Two-sided bounds on the π ionization energies of 2-pyrone

2-Pyrone, C₅H₄O₂, is the planar ring O–C(O)–CH–CH–CH–CH, numbered 1 to 6 in that order, with O7 on C2. The ring atoms lie on a circle in the yz plane, with z pointing from its centre to O1 and numbers increasing from +z towards +y, and outside bonds are radial. It has O1–C2 = 1.39, C2–C3 = 1.47, C3–C4 = 1.36, C4–C5 = 1.44, C5–C6 = 1.36, C6–O1 = 1.33, C2–O7 = 1.20 and C–H = 1.09 Å. Ĥ is the Coulomb Hamiltonian of 8 π electrons (42 more are frozen) in 7 orbitals: π₁² π₂² π₃² π₄² of Hartree–Fock (RHF) in cc-pVDZ, and the 3 virtual π combinations closest to the STO-3G space. Its rounded integrals define a finite-basis problem, not the continuum one. Energies are in eV, with totals counted from E(RHF) = −341.398 Eh. The Fock levels are π₁ −18.11 (57% on O1), π₂ −14.08 (50% on O7), π₃ −12.40 (35% on C4), π₄ −8.98 (28% on C3), π₅ 4.42 (30% on C4), π₆ 6.84 (32% on C2) and π₇ 10.94. Percentages are uncertified weights of orbitals on atoms and, below, of vectors in excitations i → a of the RHF determinant (only the largest are listed).

ψ is the lowest of 490 ¹A′ states (in Cs). Bound the vertical ionization energies I₁ ≤ I₂ ≤ …, counted within each symmetry, to ²A″ states of C₅H₄O₂⁺ in the same orbitals, with trial spaces of up to n + 1 holes and n particles (1h, 2h1p, …) and sharp floors under higher levels. Bounds are rounded outwards. Widths are taken from the printed bounds; other table entries, intermediate steps and diagnostics use unrounded values.

As exceptions, the intervals for I + ε and comparisons between bounds come from the printed numbers. In the tables, the Ritz value θ₁ is an upper bound, and so is rounded up.

A converged Temple bound fixes ψ's energy at −1.9443. Counted from there, Ritz values θ_j are upper bounds on I_j. Let W be the Gram matrix of their residuals, with W₁₁ = σ₁². Let β_m be level m + 1, rounded down after an untimed diagonalization and proved by a Cholesky factorization, so that I_(m+1) ≥ β_m. If θ_m < β_m, the eigenvalues of the m×m matrix θ_j δ_jk − W_jk/√((β_m − θ_j)(β_m − θ_k)) are lower bounds on I₁ to I_m (Lehmann; Temple for m = 1).

²A″ has 784 states, beginning with 88% π₄ hole, 79% π₃ hole, 70% π₂ hole and 62% π₄² → π₅, and β₁ = 11.81, β₂ = 12.70 and β₃ = 14.45. The bare π₄ hole has θ = 8.984 + 1.944, and 26% of its variance is from 2h1p terms; its largest part is 7.7% π₃² π₄ → π₅². At 3h2p, θ₁ = 8.975, θ₂ = 11.984, W₁₁ = 4.241, W₂₂ = 5.818 and |W₁₂| = 0.2898. Temple gives I₁ ≥ 8.975 − 4.241/(11.81 − 8.975) ≈ 7.47. For m = 2 the diagonal is 8.975 − 4.241/3.725 = 7.84 and 11.984 − 5.818/0.716 = 3.86, and the coupling 0.2898/√(3.725×0.716) = 0.177, so I₁ ≥ 3.84 and I₂ ≥ 7.84.
space | size | ms | θ₁ | σ₁ | I₁ ≥ (m = 1) | I₁ ≥ (m = 2) | I₁ ≥ (m = 3) | I₂ without β₁ | I₃ without β₂
1h | 4 | 2 | 10.93 | 6.46 | −36.43 | – | – | ≤ 14.35 | ≤ 16.02
2h1p | 52 | 2 | 10.21 | 5.78 | −10.64 | – | −64.36 | [−15.54, 13.29] | [2.39, 14.07]
3h2p | 244 | 7 | 8.98 | 2.06 | 7.47 | 3.84 | 7.51 | [8.57, 11.99] | [9.66, 12.95]
4h3p | 540 | 23 | 8.91 | 1.32 | 8.29 | 8.37 | 8.57 | [11.08, 11.86] | [11.67, 12.76]
5h4p | 732 | 50 | 8.867 | 0.263 | 8.842 | 8.847 | 8.853 | [11.782, 11.813] | [12.626, 12.711]
6h5p | 780 | 60 | 8.8652 | 0.105 | 8.8613 | 8.8622 | 8.8631 | [11.8070, 11.8114] | [12.6988, 12.7085]
At 6h5p, m = 3 is 1.9 times as tight as Temple. At 3h2p, m = 2 is 3.4 times looser than Temple.

The best bounds, including those from β, compare with Koopmans' theorem (ε is the Fock level, as rounded) as follows, for the distinct tabulated levels enclosed to within 2 eV:
state | largest part | I | width/I | Koopmans' −ε | I + ε
1 ²A″ | 88% π₄ hole | [8.8631, 8.8652] | 0.024% | 8.98 | [−0.1169, −0.1148]
2 ²A″ | 79% π₃ hole | [11.81, 11.8114] | 0.012% | 12.40 | [−0.5900, −0.5886]
3 ²A″ | 70% π₂ hole | [12.70, 12.7085] | 0.067% | 14.08 | [−1.3800, −1.3715]